Casimir inequalities for the spin-(½, 1, 1) Heisenberg diamond chain with bonds between its nodes

Each cell n ∈ ℤ has spins aₙ, bₙ and cₙ of lengths ½, 1 and 1 (ħ = 1), and

H = Σₙ [2 (aₙ·bₙ + aₙ·cₙ + bₙ·aₙ₊₁ + cₙ·aₙ₊₁ + bₙ·cₙ) + aₙ·aₙ₊₁].

Bound the ground-state energy per cell, e, in exact rationals by adding angular momenta.

Bounds and percentage ranges are rounded outwards (lower ends down, upper ends up), but a fraction's decimal after ≈ is rounded to the nearest. The gap and percentages come from the printed bounds.

Averaged over n, let x = ⟨aₙ·bₙ + aₙ·cₙ + bₙ·aₙ₊₁ + cₙ·aₙ₊₁⟩/4, y = ⟨bₙ·cₙ⟩ and z = ⟨aₙ·aₙ₊₁⟩, so that e = 8x + 2y + z. A block here is two groups of spins, with one coupling inside each and one between them. The pairs in a group of total length A add up to [A(A + 1) − Σs(s + 1)]/2, and groups of lengths A ≥ B have a scalar product in [−B(A + 1), AB]. A block's lowest level, averaged over its images under the lattice's symmetries, is a linear inequality on the means, and a linear program combines these.

Single bonds give x ≥ −1, y ≥ −2 and z ≥ −3/4, so e ≥ −8 − 4 − 3/4 = −51/4 = −12.75.

Blocks of three spins:
- (a₁ + b₁ + c₁)² ≥ 3/4 (spin ½ or more) puts its three pairs' sum at or above (3/4 − 3/4 − 2×2)/2, so 2x + y ≥ −2 (the last optimum had −4).
- With b₁ + c₁ of length 0, 1 or 2, 4 a₁·(b₁ + c₁) + b₁·c₁ is at least 0 − 2 = −2, −4 − 1 = −5 or −6 + 1 = −5, so 8x + y ≥ −5 (was −10).
- With a₁ + a₂ of length 0 or 1, b₁·(a₁ + a₂) + 2 a₁·a₂ is at least 0 − 3/2 = −3/2 or −2 + 1/2 = −3/2, so x + z ≥ −3/4 (was −7/4).
Then e = (3/2)(2x + y) + (1/2)(8x + y) + (x + z) ≥ −3 − 5/2 − 3/4 = −25/4 = −6.25. An optimal point is x = −1/2, y = −1, z = −1/4.

Blocks of four spins:
- With a₁ + c₁ + a₂ of length 0, 1 or 2, b₁·(a₁ + c₁ + a₂) + 2 (a₁·c₁ + a₁·a₂ + c₁·a₂) is at least 0 − 7/2 = −7/2, −2 − 3/2 = −7/2 or −3 + 5/2 = −1/2, so 6x + y + 2z ≥ −7/2 (was −9/2).
Then e = (7/6)(2x + y) + (1/3)(8x + y) + (1/2)(6x + y + 2z) ≥ −7/3 − 5/3 − 7/4 = −23/4 = −5.75. An optimal point is x = −1/2, y = −1, z = 1/4. Such blocks of five or six gain nothing in x, y and z alone.

Bring in the uncoupled p = ⟨bₙ·cₙ₊₁ + cₙ·bₙ₊₁⟩/2, q = ⟨bₙ·bₙ₊₁ + cₙ·cₙ₊₁⟩/2 and r = ⟨aₙ·bₙ₊₁ + aₙ·cₙ₊₁ + bₙ·aₙ₊₂ + cₙ·aₙ₊₂⟩/4, which must cancel in the end:
- With a₁ + b₁ + c₁ + b₂ + c₂ of length ½, 3/2, 5/2, 7/2 or 9/2, 3 a₂·(a₁ + b₁ + c₁ + b₂ + c₂) + a₁·b₁ + a₁·c₁ + a₁·b₂ + a₁·c₂ + b₁·c₁ + b₁·b₂ + b₁·c₂ + c₁·b₂ + c₁·c₂ + b₂·c₂ is at least −25/4, −25/4, −21/4, −13/4 or −1/4, so 14x + 2y + 3z + 2p + 2q + 2r ≥ −25/4.
- With b₁ + c₁ + b₂ + c₂ of length 0, 1, 2, 3 or 4, 4 a₂·(b₁ + c₁ + b₂ + c₂) + b₁·c₁ + b₁·b₂ + b₁·c₂ + c₁·b₂ + c₁·c₂ + b₂·c₂ is at least −4, −7, −7, −6 or −4, so 8x + y + p + q ≥ −7/2.
- With a₁ + b₁ + c₁ and b₂ + c₂ of lengths (½, 0), (½, 1), (½, 2), (3/2, 0), (3/2, 1), (3/2, 2), (5/2, 0), (5/2, 1) or (5/2, 2), −2 (b₂ + c₂)·(a₁ + b₁ + c₁) + 2 (a₁·b₁ + a₁·c₁ + b₁·c₁) + b₂·c₂ is at least −6, −6, −5, −3, −5, −6, 2, −2 or −5, so 4x + 3y − 4p − 4q − 4r ≥ −6.
- With b₁ + c₁ of length 0, 1 or 2, 2 (b₁ + c₁)·(a₁ + a₂ + a₃) + 5 b₁·c₁ is at least 0 − 10 = −10, −5 − 5 = −10 or −9 + 5 = −4, so 8x + 5y + 4r ≥ −10.
Then e = (7/30)(2x + y) + (1/3)(14x + 2y + 3z + 2p + 2q + 2r) + (1/5)(8x + y + p + q) + (13/60)(4x + 3y − 4p − 4q − 4r) + (1/20)(8x + 5y + 4r) ≥ −7/15 − 25/12 − 7/10 − 13/10 − 1/2 = −101/20 = −5.05. An optimal point is x = −3/10, y = −7/5, z = 3/20, p = 1, q = −7/10, r = −3/20.

All two-group blocks of up to six among seven consecutive spins (ordered a₁, b₁, c₁, a₂, …), with 9 unknowns, stay at −101/20. The uncoupled p, q and r were picked with hindsight, by trying subsets of the means in this program's certificate.

From above, take products of blocks in which two groups at full length are coupled to their least total spin. The projection theorem gives the moments, and a bond between blocks has their product. Periods of 1, 2 and 3 cells were searched.
- Single spins, repeated every two cells: point a₁, c₁, b₂ up and b₁, a₂, c₂ down. Then x = (−4×1/2 + 4×1/2)/8 = 0, y = −1 and z = −1/4, so e ≤ −9/4 = −2.25.
- Pairs, repeated every two cells: couple a₁ with a₂ to a singlet, so that ⟨a₁·a₂⟩ = −3/4; couple b₁ with c₁ to a singlet, so that ⟨b₁·c₁⟩ = −2; likewise b₂ with c₂. Then x = 0, y = −2 and z = (−3/4 + 0)/2 = −3/8, so e ≤ −35/8 = −4.375.
- Up to four spins, repeated every two cells: couple a₁ + b₁ (spin 3/2) with c₁ + a₂ (spin 3/2) to a singlet, so that, for example, ⟨a₁·a₂⟩ = −5/12, ⟨b₁·c₁⟩ = −5/3 and ⟨a₁·c₁⟩ = −5/6; couple b₂ with c₂ to a singlet, so that ⟨b₂·c₂⟩ = −2. Then x = (2×1/2 + 4×0 − 2×5/6)/8 = −1/12, y = (−5/3 − 2)/2 = −11/6 and z = (−5/12 + 0)/2 = −5/24, so e ≤ −109/24 ≈ −4.5417.

Numerically, weighted clusters of 9 spins certify e ≥ −4.9047 (0.2 s for the best cluster tried), and a matrix-product state of bond dimension 32 certifies e ≤ −4.8977 (1 s). The gap between the rational bounds −101/20 and −109/24 is 0.508, about 10% of |e| ≈ 4.8977. By the numerical bounds, the rational lower bound's own error is 28 to 30% of that gap.

The matrix-product state has x = −0.2465, y = −1.5000, z = 0.0746, p = 0.0000, q = 0.0000 and r = 0.0302 (uncertified). Its excess over −101/20 is the sum of each inequality's slack times its multiplier:

inequality | slack | multiplier | product
2x + y ≥ −2 | 0.0070 | 7/30 | 0.0016
14x + 2y + 3z + 2p + 2q + 2r ≥ −25/4 | 0.0832 | 1/3 | 0.0277
8x + y + p + q ≥ −7/2 | 0.0280 | 1/5 | 0.0056
4x + 3y − 4p − 4q − 4r ≥ −6 | 0.3932 | 13/60 | 0.0852
8x + 5y + 4r ≥ −10 | 0.6488 | 1/20 | 0.0324

These products, from the rounded means, add up to 0.1525.

With coupling J on the z bonds, e = 8x + 2y + Jz. Keep to coupled pairs. Other blocks then matter too:
- a₂·(a₁ + a₃) ≥ −½×(1 + 1), so z ≥ −1/2.

J | optimal x, y, z | e ≥
0 to 2 | −1/2, −1, 1/4 | −6 + (1/4)J
2 to 8 | −1/8, −7/4, −1/2 | −9/2 − (1/2)J